A one-dimensional cluster A₂B₂C with contact forces

The real line holds two bosons A of mass 1, two bosons B of mass 1 and one particle C of mass 1. H = Σpᵢ²/2mᵢ + Σgᵢⱼδ(xᵢ − xⱼ) over ten pairs (ħ = 1), where g(AA) = −2, g(AB) = −4, g(AC) = −2, g(BB) = 2 and g(BC) = 1. Is A₂B₂C stable, and where is the bottom E of its spectrum?

Decimal bounds, including those on the margin of stability, are rounded outwards (lower ones down, upper ones up). Percentages come from the printed bounds.

A pair of reduced mass μ has the cusp exp(−κ|x|), with κ = −μg: κ(AA) = 2 × 1/2 = 1, κ(AB) = 4 × 1/2 = 2, κ(AC) = 2 × 1/2 = 1, κ(BB) = −2 × 1/2 = −1 and κ(BC) = −1 × 1/2 = −1/2. So A₂ is bound at −½ × 1 × 2 = −1, AB is bound at −½ × 2 × 4 = −4 and AC is bound at −½ × 1 × 2 = −1.

Hall–Post: the internal kinetic energy is the sum of the pairs' relative ones with weights (mᵢ + mⱼ)/5, and each weight divides that pair's energy. Dropping the BB and BC repulsion leaves E ≥ −1/(2/5) − 4 × 4/(2/5) − 2 × 1/(2/5) = −95/2 = −47.5000.

Barta: E is at least the least Hψ/ψ of any positive ψ. The product ψ of the ten cusps cancels every δ, and decays in each gap at the rate a = Σκ of the pairs spanning it. With vᵢ = −∂ᵢ ln ψ/mᵢ, the 16 orderings up to reflection have
ordering | a | v | Hψ/ψ = −Σ½mv² | probability, rounded to sum to 1
AABBC | 6, 10, 9/2, 1 | −6, −4, 11/2, 7/2, 1 | −191/4 | 0.0386
AABCB | 6, 10, 9/2, 5/2 | −6, −4, 11/2, 2, 5/2 | −185/4 | 0.0154
AACBB | 6, 10, 7, 5/2 | −6, −4, 3, 9/2, 5/2 | −175/4 | 0.0099
ABABC | 6, 9/2, 9/2, 1 | −6, 3/2, 0, 7/2, 1 | −103/4 | 0.0858
ABACB | 6, 9/2, 9/2, 5/2 | −6, 3/2, 0, 2, 5/2 | −97/4 | 0.0343
ABBAC | 6, 9/2, 5, 1 | −6, 3/2, −1/2, 4, 1 | −111/4 | 0.0772
ABBCA | 6, 9/2, 5, 6 | −6, 3/2, −1/2, −1, 6 | −151/4 | 0.0129
ABCAB | 6, 9/2, 9/2, 5/2 | −6, 3/2, 0, 2, 5/2 | −97/4 | 0.0343
ABCBA | 6, 9/2, 9/2, 6 | −6, 3/2, 0, −3/2, 6 | −153/4 | 0.0071
ACABB | 6, 5, 7, 5/2 | −6, 1, −2, 9/2, 5/2 | −135/4 | 0.0199
ACBAB | 6, 5, 9/2, 5/2 | −6, 1, 1/2, 2, 5/2 | −95/4 | 0.0309
BAABC | 5/2, 9/2, 9/2, 1 | −5/2, −2, 0, 7/2, 1 | −47/4 | 0.2058
BAACB | 5/2, 9/2, 9/2, 5/2 | −5/2, −2, 0, 2, 5/2 | −41/4 | 0.0823
BABAC | 5/2, 9/2, 5, 1 | −5/2, −2, −1/2, 4, 1 | −55/4 | 0.1853
BACAB | 5/2, 9/2, 9/2, 5/2 | −5/2, −2, 0, 2, 5/2 | −41/4 | 0.0412
BBAAC | 5/2, 7, 5, 1 | −5/2, −9/2, 2, 4, 1 | −95/4 | 0.1191
The least value, in AABBC, proves E ≥ −191/4 = −47.7500. The probabilities go as 1/Πa, halved for ABCBA and BACAB with no separate mirror image, and averaging with their unrounded values gives E ≤ −20.2288.

The v need not be a gradient. Squaring ∂ᵢ + mᵢvᵢ proves E ≥ −max Σ½mv² whenever the separation speeds of two neighbours, before and after their exchange, add up to at least −2g: 4 for AA, 8 for AB, 4 for AC, −4 for BB and −2 for BC. The optimum rounds to this, with v reversed and negated in mirror images.
ordering | v | Σ½mv²
AABBC | −4.37, −2.37, 4.09, 2.09, 0.57 | 23.06745
AABCB | −4.47, −2.47, 3.93, 1.74, 1.26 | 23.07095
AACBB | −4.53, −2.53, 2.9, 3.09, 1.09 | 23.034
ABABC | −5.38, −0.61, 0.93, 3.77, 1.31 | 23.0552
ABACB | −5.47, −0.78, 0.82, 2.48, 2.94 | 22.99785
ABBAC | −5.05, 0.64, −1.36, 3.8, 1.95 | 23.0021
ABBCA | −4.55, 1.6, −0.4, −1.25, 4.6 | 23.0725
ABCAB | −5.19, 0.05, −0.57, 1.77, 3.96 | 23.039
ABCBA | −4.66, 1.15, 0, −1.15, 4.66 | 23.0381
ACABB | −4.94, 0.18, −1.25, 4, 2 | 22.99925
ACBAB | −5.25, 0.51, −0.87, 1.88, 3.73 | 23.0134
BAABC | −4.76, −1.53, 0.47, 4.31, 1.51 | 23.0378
BAACB | −4.92, −1.61, 0.39, 2.67, 3.47 | 23.0602
BABAC | −4.38, −2.07, −0.03, 4.13, 2.37 | 23.072
BACAB | −4.48, −1.72, 0, 1.72, 4.48 | 23.0288
BBAAC | −2.55, −4.55, 1.41, 3.41, 2.29 | 23.03265
In BAABC, for instance, BA has 3.23 + 4.77 = 8 with ABABC, AA has 2 × 2 = 4, AB has 3.84 + 4.16 = 8 with BABAC and BC has −2.8 + 0.8 = −2 with BAACB. Hence E ≥ −23.0725.

For an upper bound, let the rate in a gap depend freely on the two groups that it separates: a = 5.4 for A–AB₂C, 3.5 for B–A₂BC, 1.6 for C–A₂B₂, 8.7 for A₂–B₂C, 5.3 for AB–ABC, 5.5 for AC–AB₂, 7.3 for B₂–A₂C and 5.1 for BC–A₂B.
ordering | probability, rounded to sum to 1 | v | Σ½mv² | contacts Σga
AABBC | 0.0602 | −5.4, −3.3, 3.6, 3.5, 1.6 | 33.91 | −10.8 − 34.8 + 10.2 + 1.6 = −33.8
AABCB | 0.0275 | −5.4, −3.3, 3.6, 1.6, 3.5 | 33.91 | −10.8 − 34.8 + 5.1 + 3.5 = −37
AACBB | 0.0192 | −5.4, −3.3, 1.4, 3.8, 3.5 | 34.35 | −10.8 − 17.4 + 7.3 + 7 = −13.9
ABABC | 0.0989 | −5.4, 0.1, 0.2, 3.5, 1.6 | 22.01 | −21.6 − 21.2 − 20.4 + 1.6 = −61.6
ABACB | 0.0452 | −5.4, 0.1, 0.2, 1.6, 3.5 | 22.01 | −21.6 − 21.2 − 10.2 + 3.5 = −49.5
ABBAC | 0.0917 | −5.4, 0.1, −0.2, 3.9, 1.6 | 23.49 | −21.6 + 10.6 − 22 − 3.2 = −36.2
ABBCA | 0.0272 | −5.4, 0.1, −0.2, 0.1, 5.4 | 29.19 | −21.6 + 10.6 + 5.5 − 10.8 = −16.3
ABCAB | 0.0435 | −5.4, 0.1, 0, 1.8, 3.5 | 22.33 | −21.6 + 5.3 − 10.6 − 14 = −40.9
ABCBA | 0.0141 | −5.4, 0.1, 0, −0.1, 5.4 | 29.17 | −21.6 + 5.3 + 5.3 − 21.6 = −32.6
ACABB | 0.0304 | −5.4, −0.1, −1.8, 3.8, 3.5 | 29.55 | −10.8 − 11 − 29.2 + 7 = −44
ACBAB | 0.0419 | −5.4, −0.1, 0.2, 1.8, 3.5 | 22.35 | −10.8 + 5.5 − 21.2 − 14 = −40.5
BAABC | 0.1526 | −3.5, −1.8, 0.2, 3.5, 1.6 | 15.17 | −14 − 10.6 − 20.4 + 1.6 = −43.4
BAACB | 0.0698 | −3.5, −1.8, 0.2, 1.6, 3.5 | 15.17 | −14 − 10.6 − 10.2 + 3.5 = −31.3
BABAC | 0.1415 | −3.5, −1.8, −0.2, 3.9, 1.6 | 16.65 | −14 − 21.2 − 22 − 3.2 = −60.4
BACAB | 0.0336 | −3.5, −1.8, 0, 1.8, 3.5 | 15.49 | −14 − 10.6 − 10.6 − 14 = −49.2
BBAAC | 0.1027 | −3.5, −3.8, 1.8, 3.9, 1.6 | 23.85 | 7 − 29.2 − 11 − 3.2 = −36.4
The unrounded entries give E ≤ −21.7566, and sums of 3, 8 and 24 such functions, with identical particles told apart and then symmetrized, give −21.9179, −22.0812 and −22.1875 (4.2 s).

Against E ≤ −22.1875, relative gaps are 114% for Hall–Post, 115% for Barta and 3.8% for the unrounded v, whose bound is −23.0411 (40 ms). Dropping the BB repulsion lowers that to −25.956. Dropping the BC repulsion lowers that to −25.204. Uncertified, the optimum's multipliers (and the trial state) give probability 0.118 (0.137) to BAABC, 0.106 (0.132) to BABAC and 0.105 (0.107) to ABABC, the trial state's three likeliest orderings, while ⟨δ⟩ is 2.36 (2.35) for AA, 2.48 (2.45) for AB, 1.43 (1.33) for AC, 1.14 (1.40) for BB and 0.85 (0.98) for BC.

The same bound on the fragments gives thresholds of at least −21.0372 for C + A₂B₂, at least −14.1776 for B + A₂BC, at least −11.4912 for BC + A₂B, at least −8.6819 for AB + ABC, at least −8.2074 for AC + AB₂, at least −7.6056 for A + AB₂C, −4 for B₂ + A₂C and −1 for A₂ + B₂C. So A₂B₂C is stable, by at least 1.1503, or about 5.2% of |E|.